Can H₄³⁺ as a piece of the triangular lattice hold together at any size?

Nuclei 1–4, each of charge 1, are fixed in the xy plane at (0,0), (1,1), (3,1) and (5,1), with x in units of 0.5a and y in units of 0.5a√3. An electron in ℝ³, at distances r₁, …, r₄ from them, has H = −½Δ − 1/r₁ − 1/r₂ − 1/r₃ − 1/r₄ in atomic units. Does its ground energy E(a), plus the nuclear repulsion, ever fall below hydrogen's −0.5? If the charges are multiplied by t, below which t* does some size fall under the scaled atom's −0.5t²?

Bounds are rounded outwards (lower ones down, upper ones up), with coefficients of −1/a² rounded up and sizes after "up to" rounded down. The gap comes from the printed bounds.

The point group is Cs, and no two sites are equivalent. The repulsion is u/a with u = 3/1 + 1/1.73 + 1/2 + 1/2.65, which with exact distances is between 4.45 and 4.46. So H₄³⁺ can be bound only where B = a(−0.5 − E) exceeds u.

Large a. For any vector field F, ‖∇ψ + Fψ‖² ≥ 0 shows that E is above the least value of W = potential + ½div F − ½F². Take F radial, of size Z(1 − r²/(0.5a)²), within 0.5a of each nucleus Z, and zero elsewhere. There the other charges Z′, at distances xa, attract by at most Φ/a + Gr/a², with Φ = Σ Z′/x and G = Σ Z′/(x(x − 0.5)). So W ≥ −Z²/2 − Φ/a − Gr/a² + (Z²r²/2 − 2Zr)/(0.5a)². Minimizing over r leaves −Z²/2 − Φ/a − (2 + 0.25G/Z)²/(0.5a²). Outside, W is harmonic, and it jumps up on leaving a sphere, so it is no lower. With exact distances and Φ and G rounded up, E is above the least of these:
site 1: Φ = 1/1 + 1/1.73 + 1/2.65 ≈ 1.96 and G = 1/(1×0.5) + 1/(1.73×1.23) + 1/(2.65×2.15) ≈ 2.65, giving −0.5 − 1.96/a − 14.2/a²;
site 2: Φ = 2/1 + 1/2 ≈ 2.5 and G = 2/(1×0.5) + 1/(2×1.5) ≈ 4.34, giving −0.5 − 2.5/a − 19.1/a²;
site 3: Φ = 2/1 + 1/1.73 ≈ 2.58 and G = 2/(1×0.5) + 1/(1.73×1.23) ≈ 4.47, giving −0.5 − 2.58/a − 19.5/a²;
site 4: Φ = 1/1 + 1/2 + 1/2.65 ≈ 1.88 and G = 1/(1×0.5) + 1/(2×1.5) + 1/(2.65×2.15) ≈ 2.51, giving −0.5 − 1.88/a − 13.9/a².

Small a. E rises with a (Lieb–Simon) from the united atom's −8, so B ≤ u up to a = 4.45/7.5 ≥ 0.59. Birman–Schwinger floors carry that on. They keep 8 shells of Sturmians a site, and overstate the attraction by giving all later shells the next one's strength, 1/9:
E(0.59) ≥ −3.96 covers a ≤ 4.45/3.46, so up to 1.2.
E(1.2) ≥ −2.62 covers a ≤ 4.45/2.12, so up to 2.
E(2) ≥ −1.88 covers a ≤ 4.45/1.38, so up to 3.2.
E(3.2) ≥ −1.38 covers a ≤ 4.45/0.88, so up to 5.
E(5) ≥ −1.07 covers a ≤ 4.45/0.57, so up to 7.8.
E(7.8) ≥ −0.929 covers a ≤ 4.45/0.429, so up to 10.
E(10) ≥ −0.899 covers a ≤ 4.45/0.399, so up to 11.
From 11 on, the large-a formula gives B ≤ 4.36 ≤ 4.45. So no size of this H₄³⁺ is bound. With 1, 2, 3, 4 and 6 shells the steps only get to 1.5, 2.8, 4.1, 5.6 and 8.3. It takes 7 steps with 8 shells (1.8 s) and 6 steps with 10 shells (4.5 s).

Charges times t, at size a/t, have t² times the energy and t³ times the repulsion, so t* = sup B/u. (Below it the cluster beats one atom and bare nuclei, though it may still break up in other ways.) The floors below use 10 shells, or where starred Neumann bracketing with a sphere around each nucleus. Between rows E rises, and a²E lies above its chord, being a minimum of functions linear in a. That gives a ceiling on B throughout the stretch from the row before. The last column, from Gaussians, is uncertified.
a | E ≥ | B ≤ | B ≤, throughout | B ≈
0.5 | −4.298 | 1.90 | 2.15 | 1.90
1 | −2.930 | 2.43 | 2.43 | 2.43
1.5 | −2.268 | 2.66 | 2.66 | 2.65
2 | −1.875 | 2.75 | 2.75 | 2.74
2.5 | −1.614 | 2.79 | 2.79 | 2.77
3 | −1.430 | 2.79 | 2.80 | 2.77
4 | −1.191 | 2.77 | 2.82 | 2.72
5 | −1.051 | 2.76 | 2.79 | 2.66
6 | −0.9654 | 2.80 | 2.81 | 2.61
8 | −0.8776 | 3.03 | 3.03 | 2.58
10 | −0.8395 | 3.40 | 3.40 | 2.58
12 | −0.8213 | 3.86 | 3.86 | 2.58
15 | −0.7547* | 3.83 | 3.93 | 2.58
Beyond 15, the large-a formula gives B ≤ 3.88. At a = 2.5 a Sturmian trial function has E ≤ −1.6, so B reaches 2.75. The ceiling 3.93 comes from 12 ≤ a ≤ 15, where B is really about 2.58, so most of the slack there is in the floors. So 2.75/4.46 ≤ t* ≤ 3.93/4.45, or t* is in [0.616, 0.884], a gap of 44% of the lower end.